The spinless Salpeter equation for a particle of mass 1 in the Hulthén potential

In the continuum in three dimensions (ħ = c = 1), H = √(p² + 1) + V(r), with V = −0.0175/(e^(0.05r) − 1). Bound the lowest level E for ℓ = 0 and 1. Gaps are relative to the binding energy below 1.

Bounds are rounded outwards (lower ones down, upper ones up). Gaps and other percentages come from the printed numbers.

Two local substitutes for the root give lower bounds. One is Herbst's inequality, which in the sector ℓ is |p| ≥ C/r with C = 2Γ(ℓ/2 + 1)²/Γ(ℓ/2 + ½)². It's applied after √(p² + 1) ≥ s|p| + √(1 − s²) for any s in [0, 1]. The other uses that the square root is operator monotone: for any φ(r), 1 + p² ≥ M = 1 + φ′ + (2ℓ + 2)φ/r − φ², so H ≥ V + √M if M ≥ 0. From above, the root lies below each tangent (1 + p² + μ²)/(2μ), which gives a Schrödinger operator, and Ritz's method can take it exactly in momentum space. All bounds are proved in interval arithmetic. Brackets show the gap to the best bound on the other side.

For ℓ = 0, where the binding energy is about 0.0617 (uncertified):
- With C = 2/π and s = 0.55, V + 0.55C/r ≥ 0, with its minimum at r → ∞, and the mass adds about 0.83516, so E ≥ 0.835 (168%).
- φ = 0.16/r + 0.366r/√(0.01 + r²) gives M = 0.1344/r² + 1 + 0.98088/√(0.01 + r²) − 0.133956r²/(0.01 + r²) − 0.366r²/(0.01 + r²)^(3/2) and E ≥ 0.9303 (13%), tightest at r ≈ 0.93 and ∞.
- φ = 0.161/r + 0.3595r/√(0.01 + r²) + 0.0096r e^(−0.2r) gives M = 0.135079/r² + 1 + 0.0257088e^(−0.2r) − 0.00192r e^(−0.2r) + 0.962741/√(0.01 + r²) − 0.00009216r²e^(−0.4r) − 0.0069024r²e^(−0.2r)/√(0.01 + r²) − 0.12924025r²/(0.01 + r²) − 0.3595r²/(0.01 + r²)^(3/2) and E ≥ 0.9330 (9.0%), tightest at r ≈ 0.81, 6.1 and ∞.
- φ = 0.161/r + 0.349r/√(0.01 + r²) + 0.0129r e^(−0.2r) + 0.019r e^(−r) gives E ≥ 0.9337 (7.9%), tightest at r ≈ 0.88 and 4.2.
- The best φ solves a Klein–Gordon problem: a validated node count shows 1 + p² ≥ max(0.9342 − V, 0)², so E ≥ 0.9342 (7.1%).
- The nonrelativistic tangent μ = 1 adds 1 to the level of p²/2 + V, at most −0.05281, so E ≤ 0.9472 (21%).
- The tangent μ = 1.067 adds about 1.00210 to the level of p²/2.134 + V, at most −0.05689, so E ≤ 0.9453 (18%).
- The radial function e^(−0.42r) has ⟨V⟩ ≈ −0.13851 and ⟨p²⟩ = 0.1764, so Jensen's inequality would put its kinetic term below 1.08462. Its momentum density, ∝ p²/(p² + 0.1764)⁴, gives about 1.07907, so E ≤ 0.9406 (10%).
- Polynomials of 4, 6 and 8 terms times e^(−0.8r) give E ≤ 0.93953, 0.93873 and 0.93858 (1.7 s).
So 0.9342 ≤ E ≤ 0.93858, a gap of 7.1%. The last Ritz step gained 3.4% of that.

For ℓ = 1, where the binding energy is about 0.00786 (uncertified):
- With C = π/2 and s = 0.23, V + 0.23C/r ≥ 0, with its minimum at r → ∞, and the mass adds about 0.973191, so E ≥ 0.9731 (242%).
- φ = 1.5/r gives M = 2.25/r² + 1 and E ≥ 0.9806 (147%), tightest at r ≈ 6.3.
- φ = 0.75/r + 0.0185r e^(−0.05r) gives M = 1.6875/r² + 1 + 0.06475e^(−0.05r) − 0.000925r e^(−0.05r) − 0.00034225r²e^(−0.1r) and E ≥ 0.99111 (13%), tightest at r ≈ 6.0 and 20.
- φ = 0.45/r + 0.0034r e^(−0.05r) + 0.1267r/√(25 + r²) gives M = 1.1475/r² + 1 + 0.01394e^(−0.05r) − 0.00017r e^(−0.05r) − 0.00001156r²e^(−0.1r) + 0.51947/√(25 + r²) − 0.00086156r²e^(−0.05r)/√(25 + r²) − 0.01605289r²/(25 + r²) − 0.1267r²/(25 + r²)^(3/2) and E ≥ 0.99194 (2.6%), tightest at r ≈ 5.4, 18 and ∞.
- The best φ gives E ≥ 0.9921362 (0.065%).
- The nonrelativistic tangent μ = 1 adds 1 to the level of p²/2 + V, at most −0.00761083, so E ≤ 0.9923892 (3.2%).
- The tangent μ = 1.015 adds about 1.00011084 to the level of p²/2.03 + V, at most −0.00782483, so E ≤ 0.9922861 (1.9%).
- The radial function r e^(−0.17r) has ⟨V⟩ ≈ −0.02205664 and ⟨p²⟩ = 0.0289, so Jensen's inequality would put its kinetic term below 1.01434709. Its momentum density, ∝ p⁴/(p² + 0.0289)⁶, gives about 1.01422586, so E ≤ 0.9921693 (0.42%).
- Polynomials of 4, 6 and 8 terms times r e^(−0.3r) give E ≤ 0.9921976, 0.9921436 and 0.9921413 (2.0 s).
So 0.9921362 ≤ E ≤ 0.9921413, a gap of 0.065%. The last Ritz step gained 45% of that.

The step from ℓ = 0 to ℓ = 1 is therefore between 0.0535 and 0.0580.